Band bottom of a hexagonal array of quantum dots with plane group p6mm

A particle in the infinite continuum has H = −∇²/(4π²) + V. The cell is spanned by two unit vectors 120° apart. With centres in fractional coordinates, V = −5 in discs of radius 0.23 centred at (0, 1/2), (1/2, 0) and (1/2, 1/2); and V = 0 elsewhere. Bound its least energy E₀.

Bounds are rounded outwards (lower ones down, upper ones up), and each term in a sum's upper bound is rounded up. Percentage widths come from the printed numbers.

The discs fill f = 3×π×0.23²/(√3/2) ≈ 0.5757 of the cell. So ⟨V⟩ ≈ −2.8785, its variance is σ² ≈ 6.107, and −5 ≤ E₀ ≤ −2.87. Wave vectors are listed in the reciprocal basis, so exp(2πi G·r) is periodic for integers G = (h, j), and |G|² = (4/3)[h² + hj + j²]. The ground state is periodic, and every wave but the constant has kinetic energy t = |G|² ≥ 4/3. Temple's bound fails, since 4/3 − 5 doesn't exceed ⟨V⟩. Capping all those t at 4/3 lowers H to 4/3 + V minus 4/3 times the projector on the constant. So E is a lower bound if 4/3 + V − E is positive, with harmonic mean at least 4/3. At E = −4.52 that mean is 1/(0.5757/(4/3 − 0.48) + 0.4243/(4/3 + 4.52)) ≈ 1.338.

The Fourier coefficients are V(G) = V f F S, where F = 2J₁(x)/x at x = 2π|G| × radius, and S is the mean of exp(−2πi G·r) over the centres. Let w sum |V(G)|² over a set of equivalent G, so that by Parseval the w total σ². Off the constant, H ≥ t − 5, so by the Schur complement any E below −11/3 with Σ w/(t − 5 − E) ≤ ⟨V⟩ − E is a lower bound. Try E = −5.09, with F and w calculated from unrounded values:

G | count | t | x | F | S | w | w/(t + 0.09) ≤
(1, 0) | 6 | 4/3 | 1.67 | 0.690 | −0.333 | 2.630 | 1.848
(1, 1) | 6 | 4 | 2.89 | 0.262 | −0.333 | 0.3797 | 0.093
(2, 0) | 6 | 16/3 | 3.34 | 0.123 | 1 | 0.7521 | 0.139
(2, 1) | 12 | 28/3 | 4.41 | −0.094 | −0.333 | 0.0973 | 0.011
(3, 0) | 6 | 12 | 5.01 | −0.131 | −0.333 | 0.0950 | 0.008
(2, 2) | 6 | 16 | 5.78 | −0.109 | 1 | 0.5860 | 0.037
(3, 1) | 12 | 52/3 | 6.02 | −0.091 | −0.333 | 0.0912 | 0.006
(4, 0) | 6 | 64/3 | 6.67 | −0.031 | 1 | 0.0472 | 0.003

The remaining 1.43, or 23% of σ², has t ≥ 76/3 and adds at most 0.057. The total, 2.202, is under ⟨V⟩ − E ≥ 2.211, so E₀ ≥ −5.09, which is worse than −4.52, and even than min V.

In real space, cut out a disc of radius 0.25 around each dot, with a free (Neumann) wall, which can only lower the energy. These don't overlap, and H ≥ 0 between them. At E = −4.37 the radial solution J₀(qr) has q ≈ 4.987, no node, and u′/u ≈ −3.46 at r = 0.23. The outer solution, with decay rate 13.135 and no slope at the wall, has the lower value −3.52 there. Joined, they make a positive u with Hu ≥ Eu, so E₀ ≥ −4.37, which is better than −4.52.

Now keep all waves below t = Λ, and write [g] for a function's matrix in them. Schur's bound subtracts ([V²] − [V]²)/(Λ − 5 − E) from [V]. Capping the kinetic energy at Λ replaces [V] by [1/(Λ + V − E)]⁻¹ − Λ + E, since a positive g is at least [1/g]⁻¹. Either way, E is a lower bound if t plus that matrix has no eigenvalue below E.

waves | Λ | Ritz (upper) | Schur | capped | width/(⟨V⟩ − E₀) | time
1 | 4/3 | −2.87 | −5.78 | −4.52 | 157% | 3 ms
7 | 4 | −3.61 | −4.74 | −4.21 | 57% | 4 ms
19 | 28/3 | −3.88 | −4.09 | −4.04 | 15% | 3 ms
73 | 28 | −3.915 | −3.953 | −3.950 | 3.3% | 7 ms
199 | 76 | −3.9255 | −3.9327 | −3.9325 | 0.67% | 38 ms
595 | 676/3 | −3.9274 | −3.9288 | −3.9288 | 0.13% | 0.5 s

So −3.9288 ≤ E₀ ≤ −3.9274. From 73 waves on, the width falls about as Λ^−1.5. The Ritz state has kinetic energy 0.47, and 88% of its weight in the discs, which fill 58%.

Second-order perturbation theory has Σw/t ≈ 1.973 + 0.095 + 0.141 + 0.010 + 0.008 + 0.037 + 0.005 + 0.002, plus at most 0.057. Its energy, in [−5.21, −5.14], is provably too low.

At other strengths:

V scaled by | ⟨V⟩ | capped, one wave | E₀ from 199 waves
−1 | 2.88 | 0.67 | [1.041, 1.045]
0.25 | −0.72 | −0.94 | [−0.834, −0.832]
1 | −2.88 | −4.52 | [−3.9325, −3.9255]
4 | −11.51 | −19.46 | [−18.135, −18.102]